The dipole moment μ_z of HCNH⁺ from energy bounds alone

HCNH⁺ is linear, in the order H–C–N–H′ along z. It has C–H = 1.10 Å, C–N = 1.14 Å and N–H′ = 1.03 Å. Ĥ is the Coulomb Hamiltonian of 8 electrons (6 more are frozen) in 9 orbitals: 4σ² 5σ² 1π⁴ of Hartree–Fock (RHF) in cc-pVDZ, and the 5 virtual combinations closest to the STO-3G space. Its rounded integrals define a finite-basis problem, not the continuum one. Energies are in mEh, with totals counted from E(RHF) = −93.167 Eh. The Fock levels are 4σ −1174 (56% on N), 5σ −1059 (53% on C), 1π −840 (63% on N), 2π −31 (63% on C), 6σ 111 (29% on H), 7σ 253 (36% on H′) and 8σ 978 (49% on C). Percentages are uncertified weights of orbitals on atoms and, below, of vectors in excitations i → a of the RHF determinant (only the largest are listed).

ψ is the lowest of 1436 ¹A₁ states (in C₂v), and A is the dipole moment μ_z, Σqz over all charges q, about the centre of nuclear charge (in D). Operators are projected on these states. Enclose ⟨A⟩ in ψ from the concavity of the lowest energy of Ĥ + λA, using a sharp floor under the second level and these trial states, found anew at each λ in fixed orbitals: configuration interaction truncated by excitation rank. Bounds are rounded outwards. Widths are taken from the printed bounds; other table entries, intermediate steps and diagnostics use unrounded values.

As exceptions, the worked example's bounds on ⟨A⟩, its δ, each λ* and ratios quoted in the text come from the printed numbers. The Ritz bound U is rounded up, and Temple's L down.

Shell by shell, RHF gives −1.062 (frozen electrons) − 2×2.637 (4σ) + 2×4.183 (5σ) − 4×0.661 (1π) ≈ −0.61. A's spectrum lies between A₋ = −35 and A₊ = 37.6. With ψ as a trial state, the lowest ¹A₁ level of Ĥ + λ(A + 0.6) obeys E₀(λ) ≤ E₀(0) + λ(⟨A⟩ + 0.6). So ⟨A⟩ is enclosed by a Ritz bound U ≥ E₀(0) and Temple's L = E − σ²/(β − E) ≤ E₀(±λ), where E and σ are a trial state's mean energy and spread. β is the second level (at λ = 0, 95% 1π → 2π) rounded down, and is proved by an untimed Cholesky factorization after lifting the lowest state. λ is in mEh per D.

CISDT (298 functions) has U = −118.5. At λ = 50, L = −217.95 − 117.53²/(209 + 217.95) ≈ −250.4, so ⟨A⟩ ≥ −0.6 + (−250.4 + 118.5)/50 ≈ −3.3. At λ = −50, L = −250.33 − 157.63²/(141 + 250.33) ≈ −313.9, so ⟨A⟩ ≤ −0.6 + (−118.5 + 313.9)/50 ≈ 3.4.
λ | E | σ | β | L | ⟨A⟩
−100 | −600.6 | 183 | −239 | −693.4 | ≤ 5.2
−50 | −250.3 | 158 | 141 | −313.9 | ≤ 3.4
−20 | −143.5 | 155 | 253 | −204.5 | ≤ 3.7
−10 | −126.3 | 151 | 271 | −184.0 | ≤ 6.0
0 | −118.6 | 145 | 281 | −171.2 | –
10 | −120.2 | 137 | 283 | −166.7 | ≥ −5.5
20 | −131.0 | 129 | 276 | −171.7 | ≥ −3.3
50 | −217.9 | 118 | 209 | −250.4 | ≥ −3.3
100 | −548.4 | 150 | −362 | −669.4 | ≥ −6.2

Summed over excited states, the uncertified curvature −E₀″(0) is χ = 2×3.37²/657 (56% 1π → 2π) + 2×1.78²/731 (69% 1π² → 2π²) + 2×3.78²/789 (83% 5σ → 6σ) + 2×2.04²/883 (56% 4σ → 6σ) + … ≈ 0.0924. If the uncertainty δ = U − L(0) = 52.7 and χ stayed constant, ±λ would give a width of 2δ/λ + χλ, which is least, 6.2, at λ* = √(105.4/0.0924) ≈ 34. Of the actual 6.7, rounding aside, about 70% comes from curvature, 26% from the errors of L and the rest from the error of U. Upper bounds E cannot replace L: doing so at λ = ±1 would claim [−0.341, −0.247], and miss the true −0.210.

For each trial space, trying round λ in a range set by λ*, the excitation gap and A's spread, and with the width in units of 0.404, the distance from RHF's −0.614 to the uncertified true −0.210:
trial | dimension | ms each | δ | λ* | best λ tried | lower | upper | width
RHF | 1 | <0.1 | 810 | 130 | 50, −20 | −34 | A₊ | 180
CISD | 78 | 1 | 68 | 38 | 50, −20 | −5.1 | 4.3 | 23
CISDT | 298 | 7 | 53 | 34 | ±50 | −3.3 | 3.4 | 17
CISDTQ | 751 | 89 | 3.7 | 8.9 | ±10 | −1.2 | 0.6 | 4.5
CISDTQ5 | 1163 | 310 | 1.3 | 5.3 | ±5 | −0.68 | 0.29 | 2.4
CISDTQ56 | 1380 | 320 | 0.045 | 0.99 | ±1 | −0.31 | −0.12 | 0.47

From CISDT to CISDTQ56, δ shrinks 1200-fold and the width 35-fold. The RHF value, −0.614, is first excluded by CISDTQ56, and that proves that correlation in this space raises ⟨A⟩ by 0.30 to 0.50 D. ⟨A⟩ is negative, as CISDTQ56 is the first to prove. Of the uncertified shift, 0.404, changes of occupation (chiefly 4σ −0.019, 5σ −0.023, 1π −0.117, 2π +0.119 and 7σ +0.017) supply 0.154. The other 0.250 is off-diagonal, A_pq times the density matrix, with its largest terms from 1π–2π (4×2.65×0.0206 ≈ 0.22) and 6σ–7σ (2×6.41×0.00345 ≈ 0.044).

Varying C–N, with new orbitals but λ kept near its best value above, CISDTQ56 gives:
C–N | RHF value | β − U | δ | λ | lower | upper
1.00 Å | −0.18 | 525 | 0.013 | ±0.5 | 0.007 | 0.098
1.14 Å | −0.61 | 406 | 0.045 | ±1 | −0.31 | −0.12
1.30 Å | −1.12 | 306 | 0.18 | ±2 | −0.67 | −0.26
1.50 Å | −1.72 | 219 | 0.84 | ±5 | −1.2 | −0.1
1.80 Å | −2.56 | 142 | 4.2 | ±5 | −2.1 | 0.6

So ⟨A⟩ has opposite signs at 1.00 Å and 1.14 Å.